Casimir bounds for a Heisenberg magnet on an infinite kagome strip

Site i has spin sᵢ and spin vector Sᵢ (ħ = 1). H is the sum of h over all shifts of the site numbers by multiples of 5. Enclose the ground-state energy per cell, e₀, for
  (a) h = 2S₁·S₂ + S₁·S₃ + S₂·S₃ + S₂·S₆ + 2S₃·S₄ + S₃·S₅ + S₄·S₅ + 2S₅·S₉, with all spins 3/2
  (b) h = 2S₁·S₂ − S₁·S₃ + 2S₂·S₃ + 2S₂·S₆ − S₃·S₄ + 2S₃·S₅ + 2S₄·S₅ + 2S₅·S₉, with all spins 1
  (c) h = 5S₁·S₂ + 4S₁·S₃ + 5S₂·S₃ + S₂·S₆ + 4S₃·S₄ + 5S₃·S₅ + 5S₄·S₅ + S₅·S₉, with all spins 1/2

Bounds are rounded outwards (lower ones down, upper ones up). Percentages come from the rounded numbers as printed.

(a) Giving each term its own lowest eigenvalue, e₀ ≥ −165/4. Larger blocks can do better, and the addition of angular momenta solves some of them. Translates of a term count as the same term.

If the spins of two groups of sites add up to p ≥ q, the scalar product of their spin vectors is at least −q(p + 1). Allowing stars (a site with some of its neighbours), write h as the sum of the left sides in
  S₁·S₂ ≥ −(3/2)·(5/2) = −15/4
  (1/2)S₆·(S₂ + S₇ + S₈) ≥ −(1/2)·(3/2)·(11/2) = −33/8
  (1/2)S₂·(S₁ + S₃ + S₆) ≥ −33/8
  (1/2)S₃·(S₁ + S₂ + S₄ + S₅) ≥ −(1/2)·(3/2)·7 = −21/4
  S₉·(S₅ + S₈) ≥ −(3/2)·4 = −6
  (1/2)S₉·(S₅ + S₈ + S₁₀) ≥ −33/8
  (1/2)S₅·(S₃ + S₄ + S₉) ≥ −33/8
The shared terms add up: 1 + 1/2 + 1/2 = 2 for S₁·S₂, S₅·S₉; 1/2 + 1/2 = 1 for S₂·S₆, S₁·S₃, S₂·S₃, S₃·S₅, S₄·S₅; 1/2 + 1 + 1/2 = 2 for S₃·S₄. So e₀ ≥ −63/2 = −31.5.

Over all pairs of a group with total spin S, Σ Sᵢ·Sⱼ = [S(S+1) − Σ sᵢ(sᵢ+1)]/2. Allowing fully connected groups, write h as the sum of the left sides in
  S₉·S₅ ≥ −15/4
  S₆·(S₂ + S₇) ≥ −6
  S₉·(S₅ + S₈) ≥ −6
  S₁·S₂ + S₁·S₃ + S₂·S₃ ≥ (3/4 − 3·(15/4))/2 = −21/4
  S₃·S₄ + S₃·S₅ + S₄·S₅ ≥ −21/4
Here 1 + 1 = 2 for S₅·S₉, S₁·S₂, S₃·S₄. So e₀ ≥ −105/4 = −26.25.

For an upper bound, take the state, repeated every ten sites, with
  S₁₄ and S₁₀ + S₁₃ (spin 3) coupled to spin 3/2 down, with scalar product −6 and ⟨S₁₀ᶻ⟩ = ⟨S₁₃ᶻ⟩ = −6/5, ⟨S₁₄ᶻ⟩ = 9/10
  S₆ and S₂ + S₇ (spin 3) coupled to spin 3/2 down, with scalar product −6 and ⟨S₂ᶻ⟩ = ⟨S₇ᶻ⟩ = −6/5, ⟨S₆ᶻ⟩ = 9/10
  S₉ and S₅ + S₈ (spin 3) coupled to spin 3/2 up, with scalar product −6 and ⟨S₅ᶻ⟩ = ⟨S₈ᶻ⟩ = 6/5, ⟨S₉ᶻ⟩ = −9/10
  S₁ᶻ = 3/2
In a group of sites at its largest spin p, Sᵢ acts as sᵢ/p times the group's spin, and an inner bond gives sᵢsⱼ. The moments follow from a rule: if spins p and q are coupled to total spin S with Sᶻ = S, the first has the mean z component [S(S+1) + p(p+1) − q(q+1)]/(2S + 2). A bond between separate factors of the state gives ⟨Sᵢᶻ⟩⟨Sⱼᶻ⟩. Two cells give e₀ ≤ [2·(3/2)·(−6/5) + (3/2)·(−6/5) + (−6/5)·(−6/5) − 3 + 2·(−3) + (−6/5)·(6/5) + (9/10)·(6/5) + 2·(−3) + 2·(−3) + (9/10)·(6/5) + (−6/5)·(6/5) + (−6/5)·(3/2) + 2·(−3) + (6/5)·(−6/5) + (−9/10)·(−6/5) + 2·(−3)]/2 = −19.92.

Hence −26.25 ≤ e₀ ≤ −19.92, a gap of 32% of the trial energy's depth below the spectrum's mean (at 0).

(b) Term by term, e₀ ≥ −26.

Allowing stars, write h as the sum of the left sides in
  −S₁·S₃ ≥ −1
  −S₃·S₄ ≥ −1
  2S₂·(S₁ + S₃ + S₆) ≥ −2·1·4 = −8
  2S₅·(S₃ + S₄ + S₉) ≥ −8
So e₀ ≥ −18. Allowing fully connected groups gains nothing.

For an upper bound, take the state, repeated every ten sites, with
  S₃ + S₄ + S₉ (spin 3) and S₅ coupled to spin 2 down, with scalar product −4 and ⟨S₃ᶻ⟩ = ⟨S₄ᶻ⟩ = ⟨S₉ᶻ⟩ = −8/9, ⟨S₅ᶻ⟩ = 2/3
  S₁ᶻ = S₆ᶻ = S₈ᶻ = −1, S₁₀ᶻ = S₂ᶻ = S₇ᶻ = 1
Two cells give e₀ ≤ [2·(−1) − (−1)·(−8/9) + 2·(−8/9) + 2·(−1) − 1 + 2·(−4/3) + 2·(−4/3) + 2·(−4/3) + 2·(−1) − (−1)·(−1) + 2·(−1) + 2·(−1) − (−1)·(−8/9) + 2·(−1) + 2·(−8/9) + 2·(−8/9)]/2 = −131/9 ≤ −14.5555.

Hence −18 ≤ e₀ ≤ −14.5555, a gap of 24% of the trial energy's depth below the spectrum's mean (at 0).

(c) Term by term, e₀ ≥ −45/2.

Allowing stars, write h as the sum of the left sides in
  2S₁·(S₂ + S₃) ≥ −2·(1/2)·2 = −2
  2S₂·(S₁ + S₃) ≥ −2
  S₂·(S₁ + S₃ + S₆) ≥ −(1/2)·(5/2) = −5/4
  2S₃·(S₁ + S₂ + S₄ + S₅) ≥ −2·(1/2)·3 = −3
  2S₄·(S₃ + S₅) ≥ −2
  2S₅·(S₃ + S₄) ≥ −2
  S₅·(S₃ + S₄ + S₉) ≥ −5/4
Here 2 + 2 + 1 = 5 for S₁·S₂, S₃·S₅, S₄·S₅; 2 + 2 = 4 for S₁·S₃, S₃·S₄; 2 + 1 + 2 = 5 for S₂·S₃. So e₀ ≥ −27/2 = −13.5.

Allowing fully connected groups, write h as the sum of the left sides in
  S₂·(S₁ + S₃ + S₆) ≥ −5/4
  S₅·(S₃ + S₄ + S₉) ≥ −5/4
  4[S₁·S₂ + S₁·S₃ + S₂·S₃] ≥ 4(3/4 − 3·(3/4))/2 = −3
  4[S₃·S₄ + S₃·S₅ + S₄·S₅] ≥ −3
Here 1 + 4 = 5 for S₁·S₂, S₂·S₃, S₃·S₅, S₄·S₅. So e₀ ≥ −17/2 = −8.5.

For an upper bound, take the state, repeated every five sites, with
  S₁ + S₃ (spin 1) and S₂ coupled to spin 1/2 up, with scalar product −1 and ⟨S₁ᶻ⟩ = ⟨S₃ᶻ⟩ = 1/3, ⟨S₂ᶻ⟩ = −1/6
  the singlet S₄·S₅ = −3/4
This gives ⟨h⟩ = 5·(−1/2) + 4·(1/4) + 5·(−1/2) + (−1/6)·(1/3) + 5·(−3/4) = −281/36 ≤ −7.8055.

Hence −8.5 ≤ e₀ ≤ −7.8055, a gap of 8.9% of the trial energy's depth below the spectrum's mean (at 0). A ring of 10 sites gives −8.073 (uncertified).